A band-filling lower bound for the Kondo lattice model on the dimerized chain at n = 3/8

Spin-½ electrons move on an infinite one-dimensional lattice with sites A and B in each cell. Each site i also has a localized spin ½, labelled i′. Each cell's bonds, with the far end's cell offset in brackets, are of two types:
  α (strong): A–B, with t = 1
  β (weak): B–A(1), with t = 0.3
Each site has two bonds.

  H = −Σ_bonds t T_ij + Σ_sites J_K S_i·S_i′,

with T_ij = Σ_σ (c†_iσ c_jσ + h.c.), n_i = n_i↑ + n_i↓ and S_i the spin at i. Here J_K = 2. There are n = 3/8 electrons per site, or 3/4 per cell, and e is the ground-state energy per site. How well does Pauli's principle for composite fermions bound e?

Bounds are rounded outwards (lower ones down, upper ones up). Gaps and percentages come from the printed numbers.

All sites are equivalent, so a ground state averaged over lattice symmetries and spin rotations has ⟨n_iσ⟩ = 3/16. Let F_i = (S_i′·σ)c_i, with σ the Pauli matrices, and y = S_i·S_i′. Summed over spin, c†F = 2y and F†F = (3/4)n_i − 2y. The mean anticommutators are 1 for c and 3/4 − 2⟨y⟩ for F, with no cross term, and ⟨y⟩ ≥ −9/32 makes the latter at most 21/16. For any μ and λ, H − (μ − 3λ/4)N is a quadratic form in (c, F), and each level ε of the hopping matrix gives it the block [[ε − μ, 0.5 + λ/2], [0.5 + λ/2, λ]]. Since 0 ≤ A†A ≤ {A, A†} for any sum A of these operators, the matching block of occupations lies between 0 and diag(1, 21/16). Its least energy f is the sum of the negative eigenvalues of that diagonal matrix times the form's block. They solve E² − τE + D = 0, with τ the product's trace and D its determinant. With both spins,
  e ≥ 0.375μ − (9/32)λ + 2 avg f(ε),
where avg is the mean over the levels.

At wave number k the levels solve ε² − 1.09 − 0.6 cos k = 0. Let w sum the products of t over the walks of j steps from A to each site. By j:
    1: 1 on B; 0.3 on B(−1). Σw² = 1.09.
    2: 1.09 on A; 0.3 on A(−1), A(1). Σw² = 1.3681.
    3: 1.18 on B; 0.627 on B(−1); 0.3 on B(1); 0.09 on B(−2). Σw² = 1.883629.
    4: 1.3681 on A; 0.654 on A(−1), A(1); 0.09 on A(−2), A(2). Σw² ≈ 2.7433.
    5: 1.5643 on B; 1.06443 on B(−1); 0.681 on B(1); 0.2862 on B(−2); 0.09 on B(2); 0.027 on B(−3). Σw² ≈ 4.1345.
The moment M_j = avg ε^j is (−1)^j w at the start, and M_2j = Σw². So M_2 = 1.09, M_4 = 1.3681, M_6 = 1.883629 and M_8 ≈ 2.7433, and odd ones vanish. Numbers marked ≈ are rounded from exact fractions, which the later steps use.

A site's |t| add up to 1.3, so x = ε/1.3 lies in [−1, 1], and any polynomial p(x) ≤ f there gives a bound. It suffices that p ≤ 0, p ≤ τ and p² − τp + D ≥ 0, which exact root isolation confirms. The mean of x^j is M_j/1.3^j, shown rounded where it is long.
  μ = −1.6, λ = 0.1: τ = ε + 1.73125, D = 0.13125ε − 1197/6400, p = −0.096x² + 0.203x − 0.122, and −201/320 + 2(−0.122 − 0.096 × 109/169) gives e ≥ −0.9960.
  μ = −1.7, λ = 0.2: τ = ε + 1.9625, D = 0.2625ε − 0.02625, p = 0.006x⁴ + 0.058x³ − 0.155x² + 0.121x − 0.032, and −111/160 + 2(−0.032 − 0.155 × 109/169 + 0.006 × 0.47901) gives e ≥ −0.9520.
For the last, with each entry rounded from its exact value:
ε | τ | D | roots | f | p
−1.3 | 0.663 | −0.368 | −0.360, 1.022 | −0.360 | −0.360
−0.975 | 0.988 | −0.282 | −0.231, 1.219 | −0.231 | −0.233
−0.65 | 1.313 | −0.197 | −0.136, 1.448 | −0.136 | −0.138
−0.325 | 1.638 | −0.112 | −0.066, 1.703 | −0.066 | −0.073
0 | 1.963 | −0.026 | −0.013, 1.976 | −0.013 | −0.032
0.325 | 2.288 | 0.059 | 0.026, 2.261 | 0 | −0.011
0.65 | 2.613 | 0.144 | 0.056, 2.556 | 0 | −0.003
0.975 | 2.938 | 0.230 | 0.080, 2.857 | 0 | −0.002
1.3 | 3.263 | 0.315 | 0.100, 3.163 | 0 | −0.002

Upper bounds come from trial states. Uncorrelated sites, filled at random so as to minimize just the on-site terms, have energy −0.5625. A Fermi sea among frozen local spins (a net spin of 0.31 per site) gives e ≤ −0.6062. Matrix-product states of bond dimension 16, 40 and 100 give e ≤ −0.8690, −0.8692 and −0.8693, the last with Sᶻ = 5/8 per cell. A gap is the distance from a lower bound to −0.8693, relative to the energy −0.5625 + 0.8693 = 0.3068 gained over the uncorrelated sites.

Higher degrees use longer walks:
highest degree allowed | μ | λ | lower bound | gap | seconds
2 | −1.6 | 0.1 | −0.9960 | 41% | 0.2
4 | −1.7 | 0.2 | −0.9520 | 27% | 0.1
6 | −1.7 | 0.2 | −0.9519 | 27% | 0.1
8 | −1.6 | 0.17 | −0.9484 | 26% | 0.2
12 | −1.58 | 0.16 | −0.9482 | 26% | 0.2
16 | −1.57 | 0.15 | −0.9480 | 26% | 0.4
24 | −1.57 | 0.15 | −0.9480 | 26% | 0.9

Bounding the two parts of H separately gives −0.4689 for the free band (at degree 24) and −0.5625 for the on-site term, or −1.0314 together, a gap of 53%. The table's last row closes 51% of that. With λ = 0, which leaves out the identity for F†F, degree 24 gives −1.0763 in place of −0.9480.

Anderson's bound instead spreads one cell of H − μN over equivalent terms of an operator h on the sites A0 B0 A1 B1, numbered from 1, and takes its lowest level over all particle numbers. Sites are named by position, so B1 is site B of cell 1. The best weights, at μ = −2.11, round to
  h = −(T_12 + T_34)/2 − 0.3 T_23 + 1.77(S_1·S_1′ + S_4·S_4′)/2 + 2.23(S_2·S_2′ + S_3·S_3′)/2 + 1.84(n_1 + n_4)/2 + 2.38(n_2 + n_3)/2.
With 0, 1, 2, … electrons the lowest levels are about 0.00, −0.176, −0.176, 0.24, 0.79, 2.33, 3.89, 6.02, 8.44. The proved minimum gives e ≥ [−0.1764 − 2.11 × 0.75]/2 ≥ −0.8795. A separate certificate, not shown, has less rounded coefficients, and its own minimum over all particle numbers gives −0.8794.
Below, n varies, and new upper bounds are from mean-field states or uncorrelated sites.
n | separate parts | degree 24 | cluster | upper bound
1/4 | −0.6948 | −0.6569 | −0.6127 | −0.4276
3/8 | −1.0314 | −0.9480 | −0.8794 | −0.8693
1/2 | −1.3564 | −1.1713 | −1.1418 | −0.7785
3/4 | −1.9635 | −1.5306 | −1.4492 | −1.1250
1 | −2.5227 | −1.7763 | −1.7018 | −1.5000
The cluster beats the degree-24 bound in every row.

Result: −0.8794 ≤ e ≤ −0.8693, a gap of 3.3%. The lower bound comes from the separate certificate for the cluster. The best mean-field energy found, −0.6062, is too high by 0.2631 to 0.2732.